Two electrons on a 4-sphere, between two solvable couplings

Two electrons on the surface of a 4-sphere in ℝ⁵ have H = −½(∇₁² + ∇₂²) + V, with V = 20/r along the chord r, for unit radius. For a radius of 20 bohr the energy is E/400 hartree. E is the lowest level of symmetry ¹D°, whose states are functions of r times (x₁y₂ − x₂y₁)(z₁ − z₂) + (x₁z₂ − x₂z₁)(y₁ − y₂).

Bounds are rounded outwards (lower ones down, upper ones up), and λ's fraction of the way between the solvable couplings is rounded down. Relative errors come from the printed numbers.

Write the state as f(r) times the free state with orbital momenta 1 and 2. On f, H = 7 + K + V, and means ⟨…⟩ have the weight r⁷(4 − r²)² on [0, 2]. Here Krᵏ = ¼k(k + 12) rᵏ − k(k + 6) rᵏ⁻². With V = λ/r and ε = E − 7, f = Σcₖrᵏ needs k(k + 6)cₖ = λcₖ₋₁ + [¼(k − 2)(k + 10) − ε]cₖ₋₂, with c₀ = 1.

To end at degree 3 the series needs ε = 45/4, and then c₁ = (1/7)λ, c₂ = −45/64 + (1/112)λ², c₃ = −(827/12096)λ + (1/3024)λ³ and c₄ = 153/2048 − (643/241920)λ² + (1/120960)λ⁴. The largest zero of c₄, λ² = 643/4 + √16804, λ ≈ 17.0405, gives the nodeless ground state f ≈ 1 + 2.434r + 1.890r² + 0.4713r³.

To end at degree 4 the series needs ε = 16, and then c₁ = (1/7)λ, c₂ = −1 + (1/112)λ², c₃ = −(79/756)λ + (1/3024)λ³, c₄ = 9/40 − (559/120960)λ² + (1/120960)λ⁴ and c₅ = (10907/831600)λ − (107/950400)λ³ + (1/6652800)λ⁵. The largest zero of c₅, λ² = 749/2 + √(211977/4), λ ≈ 24.5907, gives likewise f ≈ 1 + 3.513r + 4.399r² + 2.348r³ + 0.4535r⁴.

ε(λ) is concave, being a minimum of linear functions, and λ = 20 lies at least 0.39197 of the way from 17.0405 to 24.5907, so ε ≥ 45/4 + 0.39197 × 19/4 ≥ 13.111. The two exact states, used as trial states, give the tangents 45/4 + 2.9595 × 0.63627 ≤ 13.1331 and 16 − 4.5907 × 0.62264 ≤ 13.1417, whose slopes are their means of 1/r.

At λ = 20 itself, take ε = 13.02, the best from a scan, and stop at degree 4, working with exact coefficients and rounding only for display:
f ≈ 1 + (20/7)r + 2.7577r² + 1.0089r³ + 0.089401r⁴
(K + V − 13.02)f ≈ 0.002325r³ + 0.2664r⁴.
Both are positive, so Barta gives ε ≥ 13.02.
With 13.69 and degree 3:
f ≈ 1 + (20/7)r + 2.7158r² + 0.90694r³
(K + V − 13.69)f ≈ −0.02984r² − 2.213r³.
Their signs differ everywhere, so the mean energy is lower and ε ≤ 13.69.

⟨Krᵏ⟩ = 0 and ⟨r⟩ = 640/429 give ⟨r²⟩ = 16/7, ⟨r³⟩ = 512/143, ⟨r⁴⟩ = 40/7, ⟨r⁵⟩ = 2048/221, ⟨r⁶⟩ = 320/21, ⟨r⁷⟩ = 8192/323 and ⟨r⁸⟩ = 128/3. So Barta's unrounded f has ⟨f²⟩ ≈ 266.09, mean 13.02 + 0.10429121 and variance 0.0006225. The series ends at degree 5 with one change of sign at λ ≈ 19.34, where the second level is therefore at least 85/4, and it rises with λ, so Temple subtracts 0.0006225/(85/4 − 13.12429121).

Against the estimate ε ≈ 13.12421877 from 14 powers:
method | ε | relative error
chord | ≥ 13.111 | 0.10%
series of degree 4 | ≥ 13.02 | 0.79%
Temple | ≥ 13.1242146 | 3.2×10⁻⁵%
better tangent | ≤ 13.1331 | 0.068%
series of degree 3 | ≤ 13.69 | 4.3%
mean of Barta's f | ≤ 13.124292 | 0.00056%
Hence 20.1242146 ≤ E ≤ 20.124292.